Quantum free energy of a crystal with the rock-salt structure at T = 1/10

An infinite crystal has lattice vectors (0, 1, 1), (1, 0, 1) and (1, 1, 0), with A of mass 1 at (0, 0, 0) and B of mass 3 at (1, 0, 0). Each pair along a unit vector n has energy ½κ(n·(u − u′))² in its displacements, with κ = 4 at distance 1 and κ = 1 at distance √2. With ħ and Boltzmann's constant 1, bound W, the excess of the quantum over the classical free energy per mode.

Bounds are rounded outwards (lower ones down, upper ones up), and the gaps between them come from the printed numbers.

W is the mean of g = T ln(sinh y/y), y = 5√x, over the eigenvalues x = ω² of D, the matrix of force constants with each row divided by the mass of its site. As a sum of T ln(1 + x/ν²) over Matsubara frequencies ν, g(x) has derivatives of alternating sign. Since (a − b)² ≤ 2a² + 2b² for each spring, x is at most twice the highest ω² of one atom with the rest clamped, so x ≤ 24.

Site A has six springs of 4 to mass 3 and twelve springs of 1 to mass 1, so its own block of D has eigenvalues 12, 12, 12 and it adds to tr D² 3×12² + 6×16/3 + 12×1 = 476.
Site B has six springs of 4 to mass 1 and twelve springs of 1 to mass 3, so its own block of D has eigenvalues 4, 4, 4 and it adds to tr D² 3×4² + 6×16/3 + 12×1/9 = 244/3.

For k = 0, 1, …, the moments mₖ = ⟨xᵏ⟩ begin 1, 8, 836/9, 33148/27, 1379735/81, 58936274/243, 284999749/81. The means of (24 − x)xᵏ begin 16, 892/9, 27044/27, 1006921/81, 40404646/243, 62163481/27.

A Gauss, Radau or Lobatto rule replaces the spectrum by a few weighted nodes with the same moments up to order K, fixing none, one or both ends of x's range as nodes. The others are the roots of a polynomial that is orthogonal under the weight which vanishes at those ends. The rule integrates a Hermite interpolant of g, whose remainder has one sign, so rules with a node at 0 give lower bounds and the others upper bounds.
K = 1: Lobatto gives (2/3) g(0) + (1/3) g(24), so W ≥ 0.686.
   Gauss gives g(8), so W ≤ 1.080.
K = 2: Radau gives (65/209) g(0) + (144/209) g(209/18), so W ≥ 0.930.
   Radau gives (576/641) g(223/36) + (65/641) g(24) ≈ 0.8294 + 0.2089, so W ≤ 1.039.
K = 3: Lobatto gives 0.2580 g(0) + 0.7059 g(6761/669) + 0.03611 g(24) ≈ 0 + 0.878 + 0.074, so W ≥ 0.952.
   Gauss, from the roots of 585x² − 9813x + 24164, gives 0.5359 g(2.998) + 0.4641 g(13.78) ≈ 0.311 + 0.694, so W ≤ 1.005.
K = 4: Radau, from the roots of 72492x² − 1350478x + 4555713, gives 0.1066 g(0) + 0.4796 g(4.424) + 0.41380 g(14.205) ≈ 0 + 0.3583 + 0.6296, so W ≥ 0.987.
   Radau, from the roots of 376836x² − 6052240x + 13899633, gives 0.5087 g(2.777) + 0.48567 g(13.28) + 0.0056659 g(24) ≈ 0.281 + 0.710 + 0.012, so W ≤ 1.003.

Gaps are relative to the last row's midpoint, W ≈ 0.999, and some odd K are skipped.
K | W ≥ | W ≤ | gap/W
5 | 0.9925 | 1.0010 | 0.85%
6 | 0.9975 | 1.0007 | 0.32%
7 | 0.9979 | 1.0000 | 0.21%
8 | 0.9986 | 0.9998 | 0.12%
10 | 0.99928 | 0.99962 | 0.034%
12 | 0.99938 | 0.99954 | 0.016%
These rules and 12 exact moments took 0.4 s. The Wigner–Kirkwood series begins with about 3.333 − 32.25 + 676.6 − 17603 ≈ −16955, with growing terms. Over a range of T, K = 8 gives:
T | W ≥ | W ≤
2/5 | 0.593958 | 0.593963
1/5 | 0.81956 | 0.81976
1/10 | 0.9986 | 0.9998
1/20 | 1.1221 | 1.1245
1/40 | 1.2008 | 1.2041

Doubling the mass of every A changes the moments to 1, 5, 577/18, 50075/216, 4624543/2592, …, and K = 12 then gives 0.76966 ≤ W′ ≤ 0.76972. The reduced isotopic partition-function ratio r per A has ln r = 6(W − W′)/T, so 13.779 ≤ ln r ≤ 13.793, where Bigeleisen and Mayer's first-order formula gives 75.0.